Where the heavier nuclei go in LiH₃⁵⁺ as a piece of the square lattice

Sites 1–4 are fixed in the xy plane at (0,0), (0,1), (1,1) and (2,1), in units of 0.7. Arrangement I has Li on 1; II has Li on 2; III has Li on 3; IV has Li on 4. The other sites hold protons. An electron in ℝ³ has H = −½Δ − Σ Zᵢ/rᵢ in atomic units, Zᵢ being the 4 charges and rᵢ its distances to them. How do I, II, III and IV rank by the ground energy E, and by E + U with the nuclear repulsion U?

Bounds are rounded outwards (lower ones down, upper ones up). Differences and the percentage come from the printed bounds.

First, each one's point group, its repulsion, and the upper bound from an atomic orbital exp(−Zᵢrᵢ) on the best site:
I (Cs): U = 5/0.7 + 3/√0.98 + 1/1.4 + 3/√2.45 is in [12.8042, 12.8043]. Site 1 feels the potential 1/0.7 + 1/0.990 + 1/1.57 ≈ 3.08, and gives E ≤ −7.50.
II (Cs): U = 7/0.7 + 1/√0.98 + 3/1.4 + 1/√2.45 is in [13.7918, 13.7919]. Site 2 feels the potential 2/0.7 + 1/1.4 ≈ 3.57, and gives E ≤ −7.93.
III (Cs): U = 7/0.7 + 3/√0.98 + 1/1.4 + 1/√2.45 is in [14.3836, 14.3837]. Site 3 feels the potential 2/0.7 + 1/0.990 ≈ 3.87, and gives E ≤ −8.22.
IV (Cs): U = 5/0.7 + 1/√0.98 + 3/1.4 + 3/√2.45 is in [12.2124, 12.2125]. Site 4 feels the potential 1/0.7 + 1/1.4 + 1/1.57 ≈ 2.78, and gives E ≤ −7.21.

By Lieb's monotonicity theorem, E can't fall if none of the 6 distances shrinks. No matching of equal nuclei does that for any two of I, II, III and IV.

Write E = −k²/2. Relative to −½Δ + k²/2, each k/rᵢ has the eigenvalue 1/n on the nth shell of Sturmians (hydrogen orbitals with exponent k) about its site. Raising these to 1/(N+1) past shell N can only strengthen the attraction, and dropping them only weaken it, so finite matrices enclose E (Birman–Schwinger). The table has these enclosures, and how many of the 6 pairs they order.
N | I | II | III | IV | by E | by E+U | time
2 | [−8.55, −6.43] | [−8.80, −6.87] | [−8.85, −7.01] | [−8.43, −6.03] | 0 | 0 | 90 ms
4 | [−7.89, −7.38] | [−8.26, −7.84] | [−8.43, −8.12] | [−7.63, −7.05] | 3 | 5 | 90 ms
6 | [−7.78, −7.59] | [−8.17, −8.02] | [−8.36, −8.25] | [−7.50, −7.28] | 6 | 6 | 0.3 s
8 | [−7.742, −7.654] | [−8.144, −8.073] | [−8.341, −8.288] | [−7.46, −7.34] | 6 | 6 | 0.7 s
12 | [−7.722, −7.689] | [−8.128, −8.101] | [−8.328, −8.308] | [−7.428, −7.389] | 6 | 6 | 8.2 s

With the best bounds above, the differences in E are II − III in [0.180, 0.227], I − II in [0.379, 0.439] and IV − I in [0.261, 0.333]. So III < II < I < IV. The widest enclosure is 4.4% of the least difference between III and IV, 0.88. The differences in E + U are I − IV in [0.258, 0.331], II − I in [0.548, 0.609] and III − II in [0.364, 0.412]. So IV < I < II < III.